Sharing the kinetic energy among the terms of the potential −2/r + 10r + r^(3/2) in two dimensions

In the continuum in two dimensions, H = −∇² + V(r) (ħ = 1, mass ½), with V(r) = −2/r + 10r + r^(3/2). Bound the lowest level E for |m| = 1, |m| = 2 and |m| = 4 by splitting H into three one-term problems. Errors, in brackets, are relative to the kinetic energy.

Bounds are rounded outwards (lower ones down, upper ones up), and the scaled levels ε are rounded down. Errors come from the printed numbers.

Give each term a share x of T = −∇². The lowest level of a sum is at least the sum of the lowest levels, which by scaling are 4ε/x for −2/r, 10^(2/3) x^(1/3) ε for 10r and x^(3/7) ε for r^(3/2). Each ε is the level for coefficients of unit size. It depends on λ, where the centrifugal term is (λ² − ¼)/r². For −1/r, ε = −1/(1 + 2λ)². Validated node counts bound ε from below in the other cases. The best shares make ⟨T⟩ equal in the pieces' own ground states. Next, λ²/r² can have its own shares y, so that a piece's kinetic part is proportional to x(−d²/dr² − 1/(4r²)) + yλ²/r², and its own λ is λ√(y/x). The best y make the pieces agree on ⟨1/r²⟩ too. Moments are uncertified, as is a piece's slack, which is its energy in the true state minus its lowest level. Errors are measured from the middle of the true level's interval.

For |m| = 1, λ = 1, and the true level has 11.197184 < E < 11.197185, ⟨T⟩ ≈ 5.96 and ⟨1/r²⟩ ≈ 3.35. With ε = −1/9, 2.87209 and 3.49335, equal shares give −1.333 + 9.243 + 2.182, or E ≥ 10.09 (19%), and ⟨T⟩ ≈ 4.00, 9.24 and 2.80. Shares 0.272, 0.6396 and 0.0884 give −1.634 + 11.486 + 1.235, or E ≥ 11.08 (2.0%), with ⟨T⟩ ≈ 6.01, 5.99 and 5.99, and ⟨1/r²⟩ ≈ 4.00, 3.18 and 3.08. With both kinds of share:
term | x | y | own λ | ε | level | ⟨1/r²⟩ | share of slack
−2/r | 0.15 | 0.358 | 1.5449 | −0.0597865 | −1.5943 | 3.36 | 81%
10r | 0.74 | 0.5684 | 0.87642 | 2.7449 | 11.5240 | 3.37 | 11%
r^(3/2) | 0.11 | 0.0736 | 0.81798 | 3.21112 | 1.2469 | 3.37 | 8%
This sums to E ≥ 11.176 (0.36%), so y removes 82% of the error. The radial function r exp(−½(r/b)²) has ⟨H⟩ ≈ 2/b² − 1.77245/b + 13.2934b + 1.60836b^(3/2). At b = 0.581 that is 5.925 − 3.051 + 7.723 + 0.712, so E ≤ 11.31 (1.9%). The radial function r exp(−½(r/b)^1.6) has ⟨H⟩ ≈ 1.2273188/b² − 1.4344645/b + 16.93587b + 2.334956b^(3/2). At b = 0.454 that is 5.954505 − 3.159613 + 7.688885 + 0.714270, so E ≤ 11.19805 (0.015%).

For |m| = 2, λ = 2, and the true level has 16.952920 < E < 16.952921, ⟨T⟩ ≈ 7.25 and ⟨1/r²⟩ ≈ 1.28. With ε = −0.04, 3.8175 and 4.98674, equal shares give −0.48000 + 12.28585 + 3.11413, or E ≥ 14.91 (28%), and ⟨T⟩ ≈ 1.44, 12.3 and 4.00. Shares 0.148, 0.734 and 0.118 give −1.0811 + 15.9837 + 1.9955, or E ≥ 16.898 (0.76%), with ⟨T⟩ ≈ 7.30, 7.26 and 7.25, and ⟨1/r²⟩ ≈ 1.46, 1.26 and 1.23. With both kinds of share:
term | x | y | own λ | ε | level | ⟨1/r²⟩
−2/r | 0.065 | 0.179 | 3.3189 | −0.0171417 | −1.05487 | 1.28
10r | 0.795 | 0.712 | 1.8927 | 3.72197 | 16.00400 | 1.28
r^(3/2) | 0.14 | 0.109 | 1.7647 | 4.64286 | 1.99913 | 1.28
This sums to E ≥ 16.9482 (0.065%), so y removes 91% of the error. The radial function r² exp(−½(r/b)^1.7) has ⟨H⟩ ≈ 2.00093366/b² − 1.104221/b + 20.29763b + 2.99997b^(3/2). At b = 0.526 that is 7.232046 − 2.099279 + 10.676553 + 1.144447, so E ≤ 16.95377 (0.012%).

For |m| = 4, λ = 4, and the true level has 25.964853 < E < 25.964854, ⟨T⟩ ≈ 9.90 and ⟨1/r²⟩ ≈ 0.509. With ε = −1/81, 5.42902 and 7.78024, equal shares give −0.148 + 17.472 + 4.859, or E ≥ 22.18 (38%), and ⟨T⟩ ≈ 0.444, 17.5 and 6.25. Shares 0.0706, 0.7804 and 0.149 give −0.6995 + 23.2003 + 3.4407, or E ≥ 25.941 (0.24%), with ⟨T⟩ ≈ 9.91, 9.91 and 9.90, and ⟨1/r²⟩ ≈ 0.550, 0.509 and 0.501. With both kinds of share:
term | x | y | own λ | ε | level | ⟨1/r²⟩
−2/r | 0.027 | 0.0788 | 6.8335 | −0.00464859 | −0.68868 | 0.509
10r | 0.803 | 0.7772 | 3.9352 | 5.38078 | 23.21402 | 0.509
r^(3/2) | 0.17 | 0.144 | 3.6814 | 7.34808 | 3.43848 | 0.510
This sums to E ≥ 25.9638 (0.011%), so y removes 96% of the error. The radial function r⁴ exp(−½(r/b)^1.7) has ⟨H⟩ ≈ 3.071303/b² − 0.7676/b + 27.783732b + 4.734436b^(3/2). At b = 0.557 that is 9.899478 − 1.378097 + 15.475539 + 1.968118, so E ≤ 25.96504 (0.0019%).